The third ²S level of Fe²³⁺, by projecting the repulsion

Fe²³⁺ has three electrons around a clamped point nucleus of charge Z = 26. In the continuum, H = Σᵢ(pᵢ²/2 − 26/rᵢ) + Σᵢ<ⱼ 1/rᵢⱼ hartree. The sector ²S has spin 1/2, L = 0 and even parity, with multiplets at E₁ ≤ E₂ ≤ …. Enclose E₃.

Bounds and ranges are rounded outwards (lower ends down, upper ends up), with the blocks' levels rounded down. The shares kept and each step's gap come from the printed numbers.

Without repulsion the orbitals lie at −338/n², and ²S begins with 1s²2s at −760.5; 1s²3s at −713.556; 1s²4s at −697.125; 1s²5s at −689.52. So E₃ ≥ −697.125. As Z → ∞ the third level becomes 1s²4s. The hydrogenic Slater integrals of 1s²4s, in units of Z, are F⁰ = 5/8 for 1s²; F⁰ = 22513/390625, G⁰ = 22848/9765625 for 1s4s.

For a projector P on pair functions, Cauchy–Schwarz gives 1/r₁₂ ≥ P(P r₁₂ P)⁻¹P (Bazley). With a single function this replaces ⟨1/r₁₂⟩ by 1/⟨r₁₂⟩. At Z = 26 the three pairs of 1s²4s ²S are:
pair | number | ⟨1/r₁₂⟩ | ⟨r₁₂⟩ | share kept
1s² ¹S | 1 | F⁰ = 16.25 | 0.08413 | 73%
1s4s ³S | 3/2 | F⁰ − G⁰ = 1.438 | 0.9255 | 75%
1s4s ¹S | 1/2 | F⁰ + G⁰ = 1.559 | 0.9252 | 69%
Summed over pairs, that keeps 14.0 of a repulsion of 19.2.

Let P cover all pairs from 1s–4s, so that an electron outside this set feels no repulsion. Lower all omitted orbitals of each l to the first of them, written for instance ≥5s (Fox). This comparison Hamiltonian splits into blocks. The inner block, with all three in the set, has 20 states, starting at −739.310, −696.975 and −682.418. The others have infinitely degenerate levels. Here are the lowest few, one for each symmetry of the core, which is named by its largest component:
1s² ¹S + ≥5s: −663.619 − 338/25 ≥ −677.139
1s + ≥2p, ≥2p: −338.000 − 338/4 − 338/4 ≥ −507.000
No such block undercuts −682.418, so E₃ ≥ −682.418.

Next we add hydrogenic shells or compact orbitals r^(l+j) exp(−52r), j = 0, 1, …, whose one-electron levels are also replaced by lower bounds. Compact (1,1) means one s and one p in all. At each step E₃ lies above the lesser of the two block columns, and below full CI in the same orbitals, all verified in interval arithmetic. Gaps are relative to 18.955, the best CI energy's rise above −697.125, and times leave out the integrals and the other moves.
step | added | states | inner block's third level | lowest other block | CI | gap | seconds | other moves tried, and their gaps
1 | 1s–4s | 20 | −682.418 | ¹S + ≥5s at −677.139 | −677.817 | 24% | 0.07 | –
2 | compact (1,1) | 45 | −679.703 | ¹S + ≥5s at −674.474 | −677.871 | 9.7% | 0.03 | 5s: 23%
3 | compact (2,2,1) | 104 | −679.139 | ¹S + ≥5s at −673.978 | −677.926 | 6.4% | 0.04 | 5s: 8.1%
4 | 5s | 151 | −679.003 | ¹S + ≥6s at −669.846 | −678.077 | 4.9% | 0.03 | compact (3,3,2,1): 5.0%; 2p: 6.4%
5 | compact (3,3,2,1) | 314 | −678.780 | ¹S + ≥6s at −669.689 | −678.099 | 3.6% | 0.1 | 6s: 4.5%; 2p: 4.9%
6 | compact (5,4,3,2) | 736 | −678.611 | ¹S + ≥6s at −669.607 | −678.127 | 2.6% | 0.1 | 6s: 3.2%; 2p: 3.6%
7 | compact (7,6,5,4,3) | 2464 | −678.467 | ¹S + ≥6s at −669.511 | −678.149 | 1.7% | 0.2 | 6s: 2.3%; 2p: 2.5%
8 | 6s | 2706 | −678.449 | ¹S + ≥7s at −667.020 | −678.165 | 1.5% | 0.2 | 2p: 1.7%
9 | 7s | 2974 | −678.441 | ¹S + ≥8s at −665.404 | −678.170 | 1.4% | 0.3 | 2p: 1.5%
Thus −678.441 ≤ E₃ ≤ −678.170, from step 9.

These diagnostics are uncertified, and use unrounded values. The last CI state's repulsion of 18.7 comes mainly from the pair symmetries below. The fourth column is the share that the projection misses in each step's own CI state. The last is how far the third inner level, whichever state that then is, falls if this symmetry's repulsion is dropped.
symmetry | pairs | repulsion | missed at steps 1–9 | fall
¹S | 1.50 | 16.7 | 24%, 6.7%, 3.7%, 3.5%, 2.5%, 1.9%, 1.3%, 1.3%, 1.3% | 16.6
³S | 1.50 | 2.04 | 23%, 15%, 9.4%, 5.1%, 2.9%, 1.3%, 0.70%, 0.53%, 0.47% | 2.04
In all 0.23 is missed, 96% of it in ¹S pairs, against a last gap of 0.271. Traces aside, the CI state (in brackets, the inner block's) has 3.000 (3.000) s electrons, and in unscreened orbitals it includes 97.0% (97.0%) 1s²4s, 1.8% (1.6%) 1s²5s and 0.71% (0.65%) 1s²3s.

The ²S continuum starts at the lowest ¹S level of Fe²⁴⁺, which a separate calculation puts in [−659.91, −659.90]. So E₃ is bound by 18.26 to 18.55 hartree (496.8 to 504.8 eV). Step 9's other eigenvalues put E₁ in [−734.564, −734.313] and E₂ in [−692.837, −692.577]. With the inner block's next level in place of its third, the lower bound on E₄ first clears −678.170 at step 1, with −677.139, and reaches −671.837 at step 9, which proves E₄ − E₃ ≥ 6.333.

Beyond first order, Δ = E₃ + (33/32)Z² − 0.73793Z lies in [−0.503, −0.231]. Projection and CI at other charges give:
Si¹¹⁺, Z = 14 (1s–8s + 25 compact): E₃ in [−192.172, −192.033], Δ in [−0.379, −0.239]
Ar¹⁵⁺, Z = 18 (1s–8s + 25 compact): E₃ in [−321.261, −321.079], Δ in [−0.419, −0.236]